Three strictly correlated electrons in a dot of 9 squares

In the continuous plane, the density ρ is constant on unit squares, listed with their lowest corners: A (1,0) 0.4, B (2,0) 0.8, C (0,1) 0.2, D (1,1) 0.35, E (2,1) 0.4, F (3,1) 0.35, G (0,2) 0.15, H (1,2) 0.2, J (1,3) 0.15. Pairs at distance d repel with w = 1/√(d² + 1). V is the least mean repulsion of any plan, a joint distribution of the 3 positions with density ρ.

Bounds on V are rounded outwards (lower ones down, upper ones up), and the constant κ is rounded up. Gaps come from the printed numbers.

With ∫rρ = (6.05, 3.95) and ∫r²ρ = 22.10, the mean d² of a pair is at most (22.10 − 52.21/3) ≈ 4.70, which would need a fixed centre of mass. As w is falling and convex in d², V ≥ 1.256.

A plan on cell centres becomes a continuous one, with the same distances, when all particles slide together across their cells. This one gives V ≤ 1.501:
probability | cells | d² | repulsion, rounded
0.15 | ABH | 1, 4, 5 | 0.7071 + 0.4472 + 0.4082 = 1.5625
0.05 | ABJ | 1, 9, 10 | 0.7071 + 0.3162 + 0.3015 = 1.3248
0.1 | AEG | 2, 5, 5 | 0.5774 + 0.4082 + 0.4082 = 1.3938
0.05 | AEJ | 2, 9, 5 | 0.5774 + 0.3162 + 0.4082 = 1.3018
0.05 | AFH | 5, 4, 5 | 0.4082 + 0.4472 + 0.4082 = 1.2636
0.2 | BCE | 5, 1, 4 | 0.4082 + 0.7071 + 0.4472 = 1.5625
0.3 | BDF | 2, 2, 4 | 0.5774 + 0.5774 + 0.4472 = 1.6020
0.05 | BDJ | 2, 10, 4 | 0.5774 + 0.3015 + 0.4472 = 1.3261
0.05 | BEG | 1, 8, 5 | 0.7071 + 0.3333 + 0.4082 = 1.4486

For a lower bound, take any plan and round each coordinate up or down at random, independently and without bias, to a mesh of spacing h. That adds a variance of h²/6 on average, so if w″ ≤ κ the repulsion rises by at most κh²/6 for each pair and axis, or κh² in all. Here w″ peaks at d² = 1.5, and κ = 0.203 suffices. Whatever the plan, each cell's weight goes equally to its corners, giving node occupations m. So for any potential u on the nodes, the rounded plan costs at least the mesh bound, Σmu + min(repulsion − Σu), minimized over all their configurations. For h = 1, with an optimal u rounded:
y = 0, x = 1, 2, 3: m = 0.1, 0.3, 0.2; u = 0.31, 0.506, 0.362
y = 1, x = 0, 1, 2, 3, 4: m = 0.05, 0.2375, 0.4875, 0.3875, 0.0875; u = 0.18, 0.506, 0.764, 0.557, 0.231
y = 2, x = 0, 1, 2, 3, 4: m = 0.0875, 0.225, 0.2375, 0.1875, 0.0875; u = 0.141, 0.376, 0.571, 0.427, 0.192
y = 3, x = 0, 1, 2: m = 0.0375, 0.125, 0.0875; u = 0.032, 0.173, 0.246
y = 4, x = 1, 2: m = 0.0375, 0.0375; u = 0, 0.032
Rounded down, Σmu is 1.3678 and the minimum is −0.0462, with particles at (3, 0), (2, 1) and (1, 3).

Finer meshes, with upper bounds from sliding plans across cells of side h (the best of which stands for V in gap/V), give
h | nodes | mesh bound | κh², rounded up | V ≥ | V ≤ | gap/V | time
1 | 18 | 1.321 | 0.203 | 1.118 | 1.501 | 27% | 0.02 s
1/2 | 53 | 1.372 | 0.051 | 1.321 | 1.417 | 6.9% | 0.05 s
1/3 | 106 | 1.384 | 0.023 | 1.361 | 1.404 | 3.1% | 0.2 s
1/4 | 177 | 1.3881 | 0.0127 | 1.3754 | 1.3992 | 1.7% | 0.7 s
1/6 | 373 | 1.3913 | 0.0057 | 1.3856 | 1.3962 | 0.76% | 6 s

Averages over the finest plan (uncertified):
one electron in | the others' centre | nearest neighbour
A, around (1.5, 0.5) | (2.2, 1.7) | 1.5
B, around (2.5, 0.5) | (1.8, 1.7) | 1.4
C, around (0.5, 1.5) | (2.6, 1.1) | 2.0
D, around (1.5, 1.5) | (2.6, 1.2) | 1.5
E, around (2.5, 1.5) | (1.5, 1.1) | 1.4
F, around (3.5, 1.5) | (1.6, 1.1) | 1.7
G, around (0.5, 2.5) | (2.4, 0.8) | 2.2
H, around (1.5, 2.5) | (2.2, 0.7) | 1.9
J, around (1.5, 3.5) | (2.2, 0.8) | 2.5